A wire network of eight cells at flux 1/6 per square

1 1 · ·
1 1 1 ·
2 3 4 ·
5 6 7 8

Equal digits mark the unit squares of one cell, and thin wires follow the cells' outlines. With f = 1/6 flux quanta per square, bound the lowest eigenvalue λ of (−i d/ds − a)², where a is the vector potential along a wire and junctions are Kirchhoff. In a superconductor, λ sets the Little–Parks shift of Tc.

Bounds are rounded outwards (lower ones down, upper ones up). Percentages come from the printed bounds.

From the picture's lower left corner, the junctions are at A(0, 2), B(1, 2), C(2, 2), D(3, 2), E(0, 1), F(1, 1), G(2, 1), H(3, 1), I(1, 0), J(2, 0), K(3, 0). A ring of length P whose flux is δ from an integer costs at least (2πδ/P)². Share out each wire's kinetic energy among rings:

cells enclosed | wires | P | flux | level | share | share×level ≥
5 | EF EI FI | 4 | 1/6 | π²/144 | 1/2 | 0.0342
8 | HK HK′ | 4 | 1/6 | π²/144 | 1/2 | 0.0342
2, 3 | AB AE BC CG EF FG | 6 | 1/3 | π²/81 | 1/2 | 0.0609
3, 4 | BC BF CD DH FG GH | 6 | 1/3 | π²/81 | 1/2 | 0.0609
7, 8 | GH GJ HK′ JK | 6 | 1/3 | π²/81 | 1/2 | 0.0609
1, 2, 3, 5, 6 | AD AE CD CG EI GJ IJ | 14 | 3/2 | π²/196 | 1/2 | 0.0251
1, 3, 4, 6, 7 | AB AD BF DH FI HK IJ JK | 14 | 3/2 | π²/196 | 1/2 | 0.0251

No wire's shares may exceed 1 in all, and each wire collects share×level from every ring through it. The phase θ is for later.

wire | cells beside it | ℓ | θ = 2πf∫x dy | share used | cost per probability
AB | 1, 2 | 1 | 0 | 1 | 0.0609 + 0.0251 = 0.0860
AD | 1 | 7 | −5π/3 | 1 | 0.0251 + 0.0251 = 0.0502
AE | 2 | 1 | 0 | 1 | 0.0609 + 0.0251 = 0.0860
BC | 1, 3 | 1 | 0 | 1 | 0.0609 + 0.0609 = 0.1218
BF | 2, 3 | 1 | −π/3 | 1 | 0.0609 + 0.0251 = 0.0860
CD | 1, 4 | 1 | 0 | 1 | 0.0609 + 0.0251 = 0.0860
CG | 3, 4 | 1 | −2π/3 | 1 | 0.0609 + 0.0251 = 0.0860
DH | 4 | 1 | −π | 1 | 0.0609 + 0.0251 = 0.0860
EF | 2, 5 | 1 | 0 | 1 | 0.0342 + 0.0609 = 0.0951
EI | 5 | 2 | 0 | 1 | 0.0342 + 0.0251 = 0.0593
FG | 3, 6 | 1 | 0 | 1 | 0.0609 + 0.0609 = 0.1218
FI | 5, 6 | 1 | −π/3 | 1 | 0.0342 + 0.0251 = 0.0593
GH | 4, 7 | 1 | 0 | 1 | 0.0609 + 0.0609 = 0.1218
GJ | 6, 7 | 1 | −2π/3 | 1 | 0.0609 + 0.0251 = 0.0860
HK | 7, 8 | 1 | −π | 1 | 0.0342 + 0.0251 = 0.0593
HK′ | 8 | 3 | −4π/3 | 1 | 0.0342 + 0.0609 = 0.0951
IJ | 6 | 1 | 0 | 1 | 0.0251 + 0.0251 = 0.0502
JK | 7 | 1 | 0 | 1 | 0.0609 + 0.0251 = 0.0860

The cheapest wire bounds the whole, so λ ≥ 0.0502, set by AD and IJ. From above, London's trial state has constant modulus. If its phase winds (1, 0, 0, 0, 0, 0, 0, 0) times around the cells, its loop currents 2πj obey Kirchhoff's equations, with lengths as resistances and winding − flux as the source:

10j₁ − j₂ − j₃ − j₄ = 1 − 5/6
−j₁ + 4j₂ − j₃ − j₅ = −1/6
−j₁ − j₂ + 4j₃ − j₄ − j₆ = −1/6
−j₁ − j₃ + 4j₄ − j₇ = −1/6
−j₂ + 4j₅ − j₆ = −1/6
−j₃ − j₅ + 4j₆ − j₇ = −1/6
−j₄ − j₆ + 4j₇ − j₈ = −1/6
−j₇ + 4j₈ = −1/6

Thus j ≈ (−0.0178, −0.1040, −0.1317, −0.1088, −0.1000, −0.1293, −0.1191, −0.0714), and Σj×(right side) ≈ 0.12442. Times 4π², over the total length 27, this gives λ ≤ 0.1820. The windings (1, 0, 0, 0, 0, 1, 0, 0) give the next-lowest value, 0.2868.

Solving on each wire gives an exact count. The levels below k² number Σ⌊kℓ/π⌋ plus the negative pivots of the Hermitian matrix with diagonal Σ cot kℓ and off-diagonals −Σexp(iθ)/sin kℓ.

Here every kℓ is below π, so only the pivots count.

k | pivots, A to K | count
0.314 | 5.43, 7.31, 7.80, 3.59, 4.61, 6.77, 7.76, 3.58, 2.75, 4.38, 0.020 | 0
0.3141 | 5.43, 7.31, 7.80, 3.58, 4.61, 6.76, 7.76, 3.57, 2.74, 4.36, −0.026 | 1

The count gives 0.098596 ≤ λ ≤ 0.098659. The rings reach 51% of that upper bound, and London's exceeds it by 84%.

The three methods at this and other fields:

flux f | rings' bound, best shares | λ | London's bound | windings
1/20 | 0.0199 | 0.0343 to 0.0344 | 0.0363 | (0, 0, 0, 0, 0, 0, 0, 0)
1/10 | 0.0435 | 0.0753 to 0.0754 | 0.0801 | (1, 0, 0, 0, 0, 0, 0, 0)
1/6 | 0.0503 | 0.098596 to 0.098659 | 0.182 | (1, 0, 0, 0, 0, 0, 0, 0)
1/5 | 0.0438 | 0.105 to 0.106 | 0.282 | (1, 0, 0, 0, 0, 0, 0, 0)
3/10 | 0.0818 | 0.129 to 0.130 | 0.394 | (2, 0, 0, 0, 0, 1, 0, 0)
2/5 | 0.0438 | 0.119 to 0.120 | 0.431 | (2, 0, 1, 0, 1, 0, 1, 0)
1/2 | 0.0920 | 0.133 to 0.134 | 0.441 | (2, 1, 0, 1, 0, 1, 0, 1)